Band minimum with Rashba spin–orbit coupling, in a hexagonal lattice with plane group p6

A spin-½ particle in the infinite plane has H = p² + 0.6 p₁σy − 0.6 p₂σx + V, where p₁ and p₂ are the components of −i∇ along ∇x and across it (on the side of ∇y), and

V = 0.8 C₁ − 0.4 C₂
C₁ = cos(3x − y) + cos(2x − 3y) + cos(x + 2y)
C₂ = cos(3x − 2y) + cos(2x + y) + cos(x − 3y)

The coordinates are the phases bᵢ·r of the cell's reciprocal basis, so ∇² = ∂x² + ∂x∂y + ∂y², with energies in units of ħ²b₁²/2m. Reciprocal vectors G = (h, j) have integer entries, and |G|² = h² + hj + j². Bound its least energy E₁ over all Bloch vectors.

Bounds are rounded outwards (lower ones down, upper ones up), and squared distances are rounded up. Percentages come from the printed numbers.

Term by term V ≥ −(0.8×3 + 0.4×3) = −3.6, and subdividing the cell proves V ≥ v = −2.03. First bound E₀, the least energy of p² + V, whose eigenfunction is positive and so fully symmetric.

function | t = p² | mean square
f₁ = 1 | 0 | 1
f₂ = cos x + cos y + cos(x − y) | 1 | 3/2
f₃ = cos(2x − y) + cos(x − 2y) + cos(x + y) | 3 | 3/2
f₄ = cos(3x − y) + cos(2x − 3y) + cos(x + 2y) | 7 | 3/2
f₅ = cos(3x − 2y) + cos(2x + y) + cos(x − 3y) | 7 | 3/2
f₆ = cos(4x − 2y) + cos(2x − 4y) + cos(2x + 2y) | 12 | 3/2
f₇ = cos 4x + cos 4y + cos(4x − 4y) | 16 | 3/2
f₈ = cos(5x − 4y) + cos(4x + y) + cos(x − 5y) | 21 | 3/2
f₉ = cos 5x + cos 5y + cos(5x − 5y) | 25 | 3/2
f₁₀ = cos(6x − 3y) + cos(3x − 6y) + cos(3x + 3y) | 27 | 3/2
f₁₁ = cos(6x − 2y) + cos(4x − 6y) + cos(2x + 4y) | 28 | 3/2

C₁f₁ = f₄
C₂f₁ = f₅
Vf₁ = 0.8 f₄ − 0.4 f₅
C₁f₄ = (3/2) f₁ + f₄ + f₈ + (1/2) f₁₁
C₂f₄ = (1/2) f₂ + (1/2) f₃ + (1/2) f₆ + (1/2) f₇ + (1/2) f₉ + (1/2) f₁₀
Vf₄ = 1.2 f₁ − 0.2 f₂ − 0.2 f₃ + 0.8 f₄ − 0.2 f₆ − 0.2 f₇ + 0.8 f₈ − 0.2 f₉ − 0.2 f₁₀ + 0.4 f₁₁

Orthogonal to f₁ and f₄, p² + V ≥ t + v ≥ 1 − 2.03 = −1.03. So E = −1.036 is a lower bound if the Schur complement of p² + V − E on f₁ and f₄ is nonnegative. Each other function lowers that by at most the product of its couplings over t + v − E, which leaves [[a, b], [b, c]], with
a = 1.036 − 0.24/6.006 ≥ 0.996
c = 13.254 − 0.06/0.006 − 0.06/2.006 − 0.06/11.006 − 0.06/15.006 − 0.96/20.006 − 0.06/24.006 − 0.06/26.006 − 0.24/27.006 ≥ 3.1529
b = 1.2
As a > 0 and ac ≥ b², E₀ ≥ −1.036. From above, f₁ + u f₄ has energy (2.4 u + 11.7 u²)/(1 + 1.5 u²), and u = −0.1 gives E₀ ≤ −0.121. More functions give −0.16056 ≤ E₀ ≤ −0.16055.

Without V the least energy is min [p² − 0.6 |p|] = −0.09, so E₁ ≥ −2.1200. Multiplying the minimizing spinor plane wave by that eigenfunction gives E₁ ≤ E₀ − 0.09 ≤ −0.2505. Completing squares, H = (p₁ + 0.3σy)² + (p₂ − 0.3σx)² − 0.18 + V. A gauge field, even a matrix one, can't bring the kinetic energy below that of the spinor's modulus, so this diamagnetic inequality gives E₁ ≥ E₀ − 0.18 ≥ −0.3406. Or give a share s of p² to the spin terms and the rest to V, and add the two parts' least energies. These rows include the best of s = 0.1, 0.2, …, 0.9:

s | spin part ≥ | lattice part ≥ | E₁ ≥
0.2 | −0.4500 | −0.1981 | −0.6481
0.4 | −0.2250 | −0.2587 | −0.4837
0.6 | −0.1500 | −0.3725 | −0.5225

V's symmetries, with the spin turned to match, and time reversal leave 1/6 of the zone, a triangle with corners Γ = (0, 0), K′ = (2/3, −1/3) and K = (1/3, 1/3). Keep 218 spinor waves, and use H ≥ p² − 0.6 |p| − 2.03 on the rest, with |p| ≥ |G| − max |k|, in a Schur complement at energy 0.4, to get a lower matrix. Cut the domain into cells, and let μ be the lower matrix's least eigenvalue at k, which is at most the lowest band there. For any point c, μ − |k − c|² is concave in k, so its least value at the corners bounds the whole cell. With rounded entries, eight triangles give E₁ ≥ −0.2758:

corners | μ there | c | squared distance to c | least difference
Γ, (1/6, −1/12), (1/6, 1/6) | −0.1699, −0.2320, −0.2549 | (0.17, 0.09) | 0.0523, 0.0307, 0.0057 | −0.2627
(1/6, −1/12), (1/3, −1/6), (1/6, 1/6) | −0.2320, −0.2549, −0.2549 | (0.25, 0) | 0.0209, 0.0209, 0.0209 | −0.2758
(1/6, 1/6), (1/4, 0), (1/3, 1/12) | −0.2549, −0.2526, −0.2488 | (0.23, 0.09) | 0.0051, 0.0067, 0.0101 | −0.2600
(1/6, 1/6), (1/3, 1/12), K | −0.2549, −0.2488, −0.1980 | (0.23, 0.16) | 0.0037, 0.0087, 0.0587 | −0.2586
(1/4, 0), (1/3, −1/6), (1/3, 1/12) | −0.2526, −0.2549, −0.2488 | (0.33, −0.05) | 0.0049, 0.0133, 0.0183 | −0.2682
(1/3, −1/6), (1/2, 0), (1/3, 1/12) | −0.2549, −0.2174, −0.2488 | (0.33, −0.05) | 0.0133, 0.0399, 0.0183 | −0.2682
(1/3, −1/6), K′, (1/2, 0) | −0.2549, −0.1980, −0.2174 | (0.39, −0.13) | 0.0067, 0.0617, 0.0433 | −0.2616
(1/3, 1/12), (1/2, 0), K | −0.2488, −0.2174, −0.1980 | (0.33, 0.11) | 0.0007, 0.0223, 0.0507 | −0.2495

Ritz's value at about (0.176, 0.172), found by the bisection below, gives E₁ ≤ −0.255018. The slack is the distance to the best upper bound, as a share of E₀ − E₁ ≈ 0.0945. Now bisect the worst cell repeatedly, each half keeping its parent's bound if that is better. Here the corner values and distances aren't rounded.

method | E₁ ≥ | slack | time
diamagnetic | −0.3406 | 91% | –
sharing, s = 0.4 | −0.4837 | 242% | –
one triangle | −0.3005 | 48% | 75 ms
eight triangles | −0.2758 | 22% | 0.7 s
30 triangles | −0.2567 | 1.8% | 2.1 s
120 triangles | −0.25515 | 0.14% | 9.4 s
500 triangles | −0.255023 | 0.0053% | 40 s

So −0.255023 ≤ E₁ ≤ −0.255018. At Γ the band is at least −0.1699, so the minimum isn't there. The spin terms gain between 1.04 and 1.05 times what they do without V. At other couplings:

spin–orbit terms times | E₀ − E₁ | without V | a near-best k
0.5 | [0.0235, 0.0236] | 0.0225 | (0.11, 0.06)
1 | [0.0944, 0.0945] | 0.0900 | (0.18, 0.17)
1.5 | [0.2150, 0.2152] | 0.2025 | (0.54, −0.27)